Ground-state energy in 3 dimensions of matter with the Gaussian core exp(−2r²)

Identical classical particles lie in 3 dimensions at mean density 1, with the pair energy v(r) = exp(−2r²). Bound e₀, the infimum of the energy per particle e over all periodic configurations, with any cell and any number of particles in it.

Bounds are rounded outwards (lower ones down, upper ones up). Gaps come from the printed bounds, and shares of the slack are rounded so that they add up.

Write v = s + w with s ≥ 0 and ŵ ≥ 0. This Gaussian has v̂(0) = (π/2)^(3/2) = 1.969, more than v(0) = 1, so take w = v and s = 0. Poisson summation gives
e = b + ½ Σ n s(r) + ½ Σ m ŵ(k),
where n is the mean number of partners at distance r, m ≥ 0 is the Bragg intensity at |k| > 0 (1 for each reciprocal vector of a lattice), and transforms use exp(−2πik·x). Both sums are nonnegative, as in Onsager's argument, so e₀ ≥ b = [ŵ(0) − w(0)]/2 ≈ (1.968701 − 1)/2, which rounds down to 0.484350.

Crystals, with the nonzero sum taken over all shells and its tail bounded:
crystal | first two r (n) | first two k (m) | ½ Σ m ŵ | e, at most
bcc | 1.091 (8), 1.26 (6) | 1.122 (12), 1.587 (6) | 0.023581 | 0.50794
fcc | 1.122 (12), 1.587 (6) | 1.091 (8), 1.26 (6) | 0.02446 | 0.50881
ideal hcp | 1.122 (12), 1.587 (6) | 1.029 (1.5), 1.091 (2) | 0.024542 | 0.50890
A15 | 1 (1.5), 1.118 (6) | 1 (1.5), 1.118 (6) | 0.026593 | 0.51095
simple cubic | 1 (6), 1.414 (12) | 1 (6), 1.414 (12) | 0.04309 | 0.52745
diamond | 0.866 (4), 1.414 (12) | 0.866 (4), 1.414 (12) | 0.09787 | 0.58222

The sums can't both be small. For any radial Schwartz function g, Σ n g(r) − Σ m ĝ(k) = ĝ(0) − g(0), so g ≤ s and ĝ ≥ −ŵ give Cohn and Kumar's bound e₀ ≥ b + [ĝ(0) − g(0)]/2. One shell, the same in r and k, satisfies this identity for every cubic in x = πr² times e⁻ˣ if 8x² − 42x + 35 = 0 and n = m = eˣ/((4/3)x − 1). The larger root is x = 4.211, so r = 1.1578 and n = 14.61. A cubic can thus gain at most (14.61/2)(0 + 0.002639), which rounds up to 0.0193. With x = πr² and y = πk², the transform takes x, x², x³ times e⁻ˣ to 1.5 − y, 3.75 − 5y + y², 13.125 − 26.25y + 10.5y² − y³ times e⁻ʸ. So
g = (−0.168 − 0.0195x + 0.0372x² − 0.00551x³) e⁻ˣ has
ĝ = (−0.13006875 − 0.0218625y − 0.020655y² + 0.00551y³) e⁻ʸ.
Interval arithmetic proves both inequalities for this pair, which gains 0.018965625: e₀ ≥ 0.5033.

Optimized polynomials, verified in the same way. Gaps are relative to the correlation energy, 0.4765, by which the upper bound undercuts the 0.9844 of uncorrelated particles. The shells (uncertified) are the first with a weight over 0.001 in the relaxed optimum, the cheapest n, m ≥ 0 that obey Poisson's formula to that degree. No configuration need have them.
degree | r (n) | k (m) | lower bound | gap | seconds
3 | 1.158 (14.6) | 1.158 (14.6) | 0.50363 | 0.90% | 0.04
7 | 1.144 (13.5), 1.918 (33.5) | 1.144 (13.5), 1.918 (33.5) | 0.50531 | 0.55% | 0.06
11 | 1.142 (13.4), 1.886 (27.8) | 1.142 (13.4), 1.886 (27.8) | 0.50545 | 0.52% | 0.07
19 | 1.142 (13.4), 1.871 (25) | 1.142 (13.4), 1.871 (25) | 0.50550 | 0.51% | 0.1
31 | 1.142 (13.4), 1.871 (24.9) | 1.142 (13.4), 1.871 (24.9) | 0.50550 | 0.51% | 0.2
So 0.50550 ≤ e₀ ≤ 0.50794.

On the bcc crystal, the slack n (s − g)/2 or m (ŵ + ĝ)/2 of the last g is shared as 20.7% at r = 1.091, 33.5% at r = 1.26, 2.6% at r = 1.782, 8.0% at k = 1.122, 31.9% at k = 1.587, 1.2% at k = 1.944 and 2.1% farther out.

With the g of degree 31, Σ n (s − g) is at most twice the gap of 0.00244 in any configuration at least as good as the best crystal here. For r ≤ 0.9, s − g ≥ 0.0054, so a particle averages at most 0.91 partners there, where an ideal gas has 3.1.